A Delsarte–Yudin test of a cyclic code of length 8 and dimension 5 over GF(2) as a ground state of 1/r⁴ on S⁷

N = 32 classical particles lie on the unit sphere in ℝ⁸, and r is the chord between two. The energy E sums 1/r⁴ over all 496 pairs, and E₀ is its minimum. The candidate is the sequences of length 8 over GF(2) that obey the linear recurrence with characteristic polynomial z⁵ + z⁴ + z + 1, with each symbol replaced by ±1 and the whole vector normalized.

Bounds are rounded outwards (lower ones down, upper ones up). Unlike other decimals, differences from a bound (also as percentages) use its printed value.

Words that differ in w places have the inner product 1 − (1/4)w. The code is linear, and listing it gives each word's partners as 4 at w = 2, 22 at w = 4, 4 at w = 6, 1 at w = 8.

With t = x·y = 1 − r²/2, a pair has f(t) = 1/(2 − 2t)². The zonal polynomials of S⁷ are P₁ = t, P₂ = (8t² − 1)/7, P₃ = (10t³ − 3t)/7, P₄ = (40t⁴ − 20t² + 1)/21, … Decimals are calculated from unrounded values, and then rounded.
t | partners n | f | P₂ | P₃ | P₄
−1 | 1 | 1/16 | 1 | −1 | 1
−1/2 | 4 | 1/9 | 1/7 | 1/28 | −1/14
0 | 22 | 1/4 | −1/7 | 0 | 1/21
1/2 | 4 | 1 | 1/7 | −1/28 | −1/14
So E/N = ½ Σ n f = 1441/288. The candidate's structure factors S_k = 1 + Σ n P_k are S₁ = 0, S₂ = 0, S₃ = 0, S₄ = 52/21, so it's a 3-design. Any configuration's S_k are sums of squares, and for h = Σ c_k P_k,
2E/N = 32c₀ − h(1) + Σ n (f − h) + Σ_(k≥1) c_k S_k.
A bound needs h ≤ f and c₁, c₂, … ≥ 0.

Interpolating f at its own −1, −1/2, −1/2, 0, 0, 1/2, 1/2 gives Newton coefficients 1/16, 7/72, 11/108, 17/108, 23/108, 35/54, 47/27, and h = 1481/3456 + (61/54) P₁ + (6247/3456) P₂ + (58/27) P₃ + (721/384) P₄ + (11/9) P₅ + (517/1152) P₆. It proves E₀/N ≥ 2.325, and misses the candidate by (c₄S₄ + c₆S₆)/2 ≈ 2.68.

In an ideal 3-design, the 31 partners would have Σt = −1, Σt² = 3, Σt³ = −1. Gauss quadrature puts them at the roots of 23t² + 7t − 2, that is at −0.484, 0.1797, with weights 9.9, 21.1. Let h touch f nearby. The divided differences of f at −1/2, −1/2, 1/5, 1/5 are
order 0: 1/9, 1/9, 25/64, 25/64
order 1: 4/27, 115/288, 125/128
order 2: 155/432, 475/576
order 3: 575/864
Newton's products expand as
t + 1/2 = 1/2 + P₁
(t + 1/2)² = 3/8 + P₁ + (7/8) P₂
(t + 1/2)²(t − 1/5) = 1/20 + (7/20) P₁ + (7/10) P₂ + (7/10) P₃
So h = 305/864 + (2557/3456) P₁ + (2695/3456) P₂ + (805/1728) P₃. The slack f − h = (25/864)(t + 1/2)²(t − 1/5)²(29 − 23t)/(1 − t)² is nonnegative on [−1, 1). Hence E₀/N ≥ (32c₀ − h(1))/2 = (32 × 305/864 − 449/192)/2, and
4.478 ≤ E₀/N ≤ 5.004.

These bounds differ by 0.526, which is 19% of the 2.75 saved over random positions. Of the slack, 12.9% comes from t = −1, 17.6% from t = 0 and 69.5% from t = 1/2. The candidate is not a ground state: numerical descent reaches a verified E/N ≤ 4.522, which is below the candidate's E/N by 0.481, or 91% of the gap. So 4.478 ≤ E₀/N ≤ 4.522.

Lower degrees give 3.6 (degree 1, contacts at −0.032) and 4.12 (degree 2, contacts at −1, 0.067).